Is there a gap in a weighted Fredkin chain?

Each site of an infinite chain has the states |u⟩, |d⟩, and H = Σhᵢ, where hᵢ acts on 3 consecutive sites as P₁ + 2P₂, with orthogonal projectors on
P₁: |udu⟩ − 2|uud⟩
P₂: 2|dud⟩ − 3|udd⟩
Bound Δ, the infimum of the positive spectrum over all finite defects and domain walls between zero-energy states.

All bounds are rounded outwards (lower ones down, upper ones up). The percentage width comes from the printed bounds, as does the percentage after “at least”, which is rounded down.

The moves conserve the count N(d). Up to period 3, the repeating patterns on which no term acts are u and d.

Upper bounds. H maps a finite defect in such patterns only to other shapes and positions of it, and any positive level among these is at least Δ (z is the Bloch phase per step, tried at ±1). A search of hundreds of defects for low levels gave these examples:
- …uuu d uuu… only hops, in steps of 1. On it 5H = 5 − 2z − 2z⁻¹. At z = 1 this is 1/5.
- …ddd u ddd… only hops, in steps of 1. On it 13H = 26 − 12z − 12z⁻¹. At z = 1 this is 2/13.
- …ddd uudd uuu… reaches more than 1000 shapes. Keeping 3, 10, 40, 200, 1000 of them, always adding the narrowest neighbour (widths up to 5, 6, 8, 15, 29), and minimizing ⟨H²⟩/⟨H⟩, which ignores zero modes, gives Δ ≤ 0.976, 0.636, 0.346, 0.0147, 0.005380.

On 4 sites, h₁+h₂ splits the strings on which it acts into connected classes:
uuud uudu uduu: [[4,−2,0], [−2,5,−2], [0,−2,1]]/5, eigenvalues 0, 3/5, 7/5
uudd udud: [[142,−86], [−86,53]]/65, characteristic polynomial 65x² − 195x + 2, eigenvalues 0.0103, 2.99
uddu duud dudu: [[90,0,−60], [0,52,−26], [−60,−26,53]]/65, characteristic polynomial x(65x² − 195x + 122), eigenvalues 0, 0.889, 2.11
uddd dudd ddud: [[18,−12,0], [−12,26,−12], [0,−12,8]]/13, eigenvalues 0, 14/13, 38/13

On 5 sites, h₁+h₂+h₃ has these classes:
uuuud uuudu uuduu uduuu: [[4,−2,0,0], [−2,5,−2,0], [0,−2,5,−2], [0,0,−2,1]]/5, characteristic polynomial x(x − 1)(25x² − 50x + 17), eigenvalues 0, (5 − 2√2)/5, 1, (5 + 2√2)/5
uuudd uudud uuddu uduud ududu: [[142,−86,0,0,0], [−86,105,0,−26,0], [0,0,142,0,−86], [0,−26,0,65,−26], [0,0,−86,−26,66]]/65, eigenvalues 0.00877, 0.440, 1.20, 3.07, …
uuddd ududd uddud duudd dudud: [[142,−86,0,0,0], [−86,143,−60,0,0], [0,−60,130,0,−60], [0,0,0,142,−86], [0,0,−60,−86,93]]/65, eigenvalues 0.00809, 0.722, 2.09, 3.29, …
udduu duuud duudu duduu: [[90,0,0,−60], [0,52,−26,0], [0,−26,65,−26], [−60,0,−26,53]]/65, characteristic polynomial x(325x³ − 1300x² + 1533x − 506), eigenvalues 0, 0.555, 1.32, 2.13
udddu duddu dduud ddudu: [[90,−60,0,0], [−60,130,0,−60], [0,0,52,−26], [0,−60,−26,53]]/65, characteristic polynomial x(845x³ − 4225x² + 5936x − 2452), eigenvalues 0, 0.771, 1.27, 2.96
udddd duddd ddudd dddud: [[18,−12,0,0], [−12,26,−12,0], [0,−12,26,−12], [0,0,−12,8]]/13, characteristic polynomial x(x − 2)(169x² − 676x + 388), eigenvalues 0, (26 − 12√2)/13, 2, (26 + 12√2)/13

Lower bounds. Let εₘ be the least nonzero level of m consecutive terms with open ends. Terms more than 2 apart commute, so their products are ≥ 0, and ‖h‖ ≤ 2. Squaring the block and adding its translates, as Knabe did, then gives Δ ≥ (mεₘ − 2² × 2)/(m − 2), which no length below makes positive. More flexibly, a semidefinite program makes Σᵢⱼhᵢhⱼ/(m − |i − j|) − γΣhᵢ/m + Y⊗1 − 1⊗Y ≥ 0 on the block, where Y acts on the excited states of m − 1 terms, within each class of strings that they connect. Over all translates Y cancels and only distant products are missing, so H² ≥ γH and Δ ≥ γ.
m | largest matrix | εₘ ≥ | in the class of | unknowns in Y | γ | seconds
3 | 5 | 0.00809 | uuddd | 12 | fails (≈ −0.65) | 0.02
4 | 9 | 0.00700 | uudddu | 54 | fails (≈ −0.12) | 0.03
5 | 14 | 0.00625 | uuddddu | 200 | fails (≈ −0.0093) | 0.04
6 | 28 | 0.00592 | uudddddu | 720 | 0.005336 | 0.3
7 | 48 | 0.00570 | uuddddduu | 2520 | 0.005361 | 4
8 | 90 | 0.00556 | uudddddduu | – | not run | 0.08
9 | 165 | 0.00550 | uuddddddduu | – | not run | 0.4

What mattered at m = 6. Each version of that inequality is limited by a worst block state (uncertified), whose products at distance 0, 1, … add up to about the best γ, in units of its energy. With Y = 0 it has 7, 17, 11, 33, 14, 18% of its energy on successive terms, whereas Y forces equal shares.
version | % of its energy in the leading parts of h | products by distance | γ
Y = 0 | P₂: 69, P₁: 31 | 1.693, −0.752, −1.352, 0.032, 0.041, 0.003 | none
no products beyond distance 2 | P₂: 78, P₁: 22 | 1.776, −0.377, −1.567 | none
full | P₁: 65, P₂: 35 | 1.3506, −1.3235, −0.0220, 0.0002, ≈0, ≈0 | 0.005336

So 0.005361 ≤ Δ ≤ 0.005380, a width of 0.35% of the upper bound. The level ε₉ exceeds Δ by at least 2.2%.